Levels of the one-dimensional well 4e^(−|x|) − e^(−4|x|), from integrals of the potential

On the whole line, H = −d²/dx² − g v(x), with v = 4e^(−|x|) − e^(−4|x|). Write its levels as −κ², with κ₁ > κ₂ > …. Bound κ₁ for g = 0.05, 0.15, 0.36, 0.6, 1.2 and 3, using only integrals of v and its derivatives. Relative errors are in brackets.

Bounds are rounded outwards (lower ones down, upper ones up). Percentages come from the printed numbers.

The Faddeev–Zakharov trace identities say that Σκ = I₁ + m₀, Σκ³ = I₃ − 3m₂, Σκ⁵ = I₅ + 5m₄ and Σκ⁷ = I₇ − 7m₆. The I are the Korteweg–de Vries integrals below, and mₙ = −∫₀^∞ kⁿ ln|t(k)| dk/π, where t is the transmission amplitude. Since |t| ≤ 1, the mₙ are moments of a positive measure, and dropping them gives bounds that alternate in direction.

Here, for x > 0, v′ = 4e^(−4x) − 4e^(−x) and v″ = 4e^(−x) − 16e^(−4x). Over the whole line, and enclosed in interval arithmetic,
∫v = 7.5
∫v² = 13.05
∫v³ = 175/6 ≈ 29.16667
∫v⁴ = 261063/3640 ≈ 71.72060
∫v′² = 7.2
∫vv′² = 40/3 ≈ 13.333333
∫v″² = 28.8

I₁ = (1/4)∫gv ≈ 1.875000g
I₃ = (3/16)∫g²v² ≈ 2.446875g²
I₅ = (5/32)∫(g³v³ − g²v′²/2) ≈ 4.557292g³ − 0.5625000g²
I₇ = (35/256)∫(g⁴v⁴ − 2g³vv′² + g²v″²/5) ≈ 9.805551g⁴ − 3.645833g³ + 0.7875000g²

For g ≤ 0.36 there is exactly one level: I₁ > 0 requires one, a wall at x = 0 removes at most one, and a validated node count finds none on either side of it. So κ₁ lies above I₁ and I₅^(1/5) (if I₅ > 0), and below I₃^(1/3) and I₇^(1/7). Cauchy–Schwarz does better: m₂² ≤ m₀m₄ raises the lower bound, and m₄² ≤ m₂m₆ lowers the upper one. Errors are measured from the middle of the node count's interval.
- g = 0.05: the four integrals are about 0.0937500, 0.00611719, −0.000836589 and 0.00157431. So κ₁ is above 0.093 (39%), and below 0.183 (20%) and 0.398 (161%). Cauchy–Schwarz leaves 0.108 (29%) to 0.178 (17%), and node counting gives 0.1522 < κ₁ < 0.1523.
- g = 0.15: the four integrals are about 0.281250, 0.0550547, 0.00272461 and 0.0103781. So κ₁ is above 0.281 (23%) and 0.306 (16%), and below 0.381 (4.5%) and 0.521 (43%). Cauchy–Schwarz leaves 0.342 (6.2%) to 0.376 (3.1%), and node counting gives 0.3647 < κ₁ < 0.3648.
- g = 0.36: the four integrals are about 0.675000, 0.317115, 0.139725 and 0.0966556. So κ₁ is above 0.6750 (0.73%) and 0.6746 (0.79%), and below 0.6820 (0.30%) and 0.717 (5.4%). Cauchy–Schwarz leaves 0.6783 (0.24%) to 0.6810 (0.15%), and node counting gives 0.67996 < κ₁ < 0.67997.

With any number of levels, κ₁³ ≤ I₃, κ₁⁷ ≤ I₇ and κ₁² ≥ I₅/I₃. If κ₁³ has to exceed I₃/2, then κ₁⁵ + (I₃ − κ₁³)^(5/3) ≥ I₅ is stronger.
- g = 0.6: the four integrals are about 1.12500, 0.880875, 0.781875 and 0.766799. So κ₁ is below 0.9587 (0.56%) and 0.9628 (0.99%), and above 0.942 (1.2%) and 0.9516 (0.18%). As I₁ exceeds the best upper bound, there are at least two levels. Node counting gives 0.95334 < κ₁ < 0.95335, and numerically κ ≈ 0.9533 and 0.2274, whose cubes make up 99.7% of I₃.
- g = 1.2: the four integrals are about 2.25000, 3.52350, 7.06500 and 15.1668. So κ₁ is below 1.522 (3.4%) and 1.4747 (0.17%), and above 1.416 (3.8%) and 1.47162 (0.044%). As I₁ exceeds the best upper bound, there are at least two levels. Node counting gives 1.472265 < κ₁ < 1.472266, and numerically κ ≈ 1.472, 0.6889 and 0.1405, whose cubes make up 99.9% of I₃.
- g = 3: the four integrals are about 5.62500, 22.0219, 117.984 and 702.900. So κ₁ is below 2.81 (11%) and 2.551 (0.80%), and above 2.31 (8.7%) and 2.479 (2.0%). As I₁ exceeds twice the best upper bound, there are at least three levels. Node counting gives 2.5308 < κ₁ < 2.5309, and numerically κ ≈ 2.5309, 1.6712, 1.0196 and 0.43526, whose cubes make up all but at most 0.01% of I₃.